Enclosing the natural occupation numbers of AlP⁻

AlP⁻ has a bond of 2.14 Å, with z pointing from Al to P. Ĥ is the Coulomb Hamiltonian of 9 electrons (20 more are frozen) in 8 orbitals: 7σ² 8σ² 3π⁴ 9σ¹ of Hartree–Fock (ROHF) in aug-cc-pVDZ, and the 3 virtual combinations closest to the STO-3G space. Its rounded integrals define a finite-basis problem, not the continuum one. Energies are in mEh, with totals counted from E(ROHF) = −582.627 Eh. The spin-averaged Fock levels are 7σ −523 (82% on P), 8σ −205 (67% on Al), 3π −86 (79% on P), 9σ 21 (52% on P), 4π 399 (78% on Al) and 10σ 690 (61% on Al). Percentages are uncertified weights of orbitals on atoms and, below, of vectors in excitations i → a of the ROHF determinant (only the largest are listed).

ψ is the lowest of 616 ²A₁ states (in C₂v), and n₁ ≥ … ≥ n₈ are the eigenvalues of its spin-summed one-electron density matrix. Given sharp floors L under its energy and β under the next level, bound them from the energies E and occupations of trial states φ: configuration interaction truncated by excitation rank. Bounds are rounded outwards. Widths are taken from the printed bounds; other table entries, intermediate steps and diagnostics use unrounded values.

As an exception, sums of occupations come from their rounded bounds. The margin (±) from Weyl's inequality is rounded up.

The second ²A₁ level (81% 8σ → 9σ), rounded down, is β = 54. A verified Cholesky factorization of Ĥ − β plus a rank-one term proves that only ψ lies below it (this step needs the whole matrix, and is not timed below). A converged Temple bound gives L ≈ −54.040. By Eckart, the angle between φ and ψ has sin²θ ≤ (E − L)/(β − L). Half of any orbital's occupation is a probability, sin²α, and no measurement separates two states by more than their angle, so α moves by at most θ. By min–max this holds for each n_k.

CISDT lies 1.3725 above L, so θ ≤ arcsin √(1.3725/108.040) ≈ 0.1130. Its n₆ = 0.0414 has α = 0.1444, so ψ's lies between 2 sin²(0.1444 − θ) and 2 sin²(0.1444 + θ), in [0.001, 0.130]. Its n₄ = 1.9561 has α = 1.4220, so ψ's lies between 2 sin²(1.4220 − θ) and 2 sin²(1.4220 + θ), in [1.866, 1.998]. Weyl's inequality with the trace distance gives only n₆ = 0.0414 ± 0.226, which does not even prove it positive. The last column divides by the uncertified true n₆ = 0.0448.
φ | dimension | ms to find φ | E − L | θ ≤ | true θ (uncertified) | n₄ of φ | of ψ | n₆ of φ | of ψ | width/n₆
ROHF | 1 | <0.1 | 54.0 | 0.786 | 0.29 | 2 | [0.999, 2] | 0 | [0, 1.001] | 22
CIS | 12 | 0.2 | 47.8 | 0.728 | 0.28 | 1.9913 | [0.984, 2] | 0.0087 | [0, 1.016] | 23
CISD | 79 | 0.3 | 4.21 | 0.199 | 0.068 | 1.9598 | [1.776, 2] | 0.0346 | [0, 0.211] | 4.7
CISDT | 258 | 2 | 1.37 | 0.113 | 0.033 | 1.9561 | [1.866, 1.998] | 0.0414 | [0.001, 0.130] | 2.9
CISDTQ | 478 | 8 | 0.124 | 0.0339 | 0.0083 | 1.9533 | [1.930, 1.972] | 0.0443 | [0.026, 0.067] | 0.92
CISDTQ5 | 588 | 12 | 0.00427 | 0.00629 | 0.0012 | 1.9531 | [1.9491, 1.9569] | 0.0448 | [0.0411, 0.0487] | 0.17
CISDTQ56 | 614 | 14 | 0.000227 | 0.00146 | 0.00026 | 1.9531 | [1.9521, 1.9540] | 0.0448 | [0.0439, 0.0457] | 0.040

With CISDTQ56's θ ≤ 0.00146:
occupation | φ's natural orbital | in φ | α | in ψ
n₁ | 99% 7σ | 1.9947 | 1.5191 | [1.99435, 1.99496]
n₂, n₃ | 100% 3π | 1.9634 | 1.4351 | [1.9626, 1.9642]
n₄ | 97% 8σ | 1.9531 | 1.4170 | [1.9521, 1.9540]
n₅ | 98% 9σ | 1.0163 | 0.7935 | [1.0133, 1.0192]
n₆, n₇ | 100% 4π | 0.0448 | 0.1503 | [0.0439, 0.0457]
n₈ | 100% 10σ | 0.0196 | 0.0992 | [0.0190, 0.0202]

The weak occupations, from n₆ on, add up to [0.1068, 0.1116], while 9 less the others gives [0.103, 0.116]. Between 0.02 and 1.98, a common rule for choosing active orbitals, lie n₂ to n₇, and n₈ remains undecided. Lowering L by 0.1 would widen n₆ to [0.028, 0.065], by 1 to [0.005, 0.119] and by 10 to [0, 0.372].

Varying Al–P, with new orbitals, CISDTQ56 gives:
Al–P | E − L | β − L | θ ≤ | n₄ of φ | of ψ | n₆ of φ | of ψ
1.90 Å | 0.000210 | 120 | 0.00133 | 1.9651 (8σ) | [1.9644, 1.9659] | 0.0385 (4π) | [0.0377, 0.0393]
2.14 Å | 0.000227 | 108 | 0.00146 | 1.9531 (8σ) | [1.9521, 1.9540] | 0.0448 (4π) | [0.0439, 0.0457]
2.50 Å | 9.67×10⁻⁵ | 110 | 0.000938 | 1.9443 (8σ) | [1.9436, 1.9449] | 0.0498 (4π) | [0.0491, 0.0504]
2.90 Å | 3.14×10⁻⁵ | 118 | 0.000517 | 1.9408 (8σ) | [1.94040, 1.94111] | 0.0551 (4π) | [0.05475, 0.05544]

So n₆ rises at each step from 1.90 Å to 2.90 Å.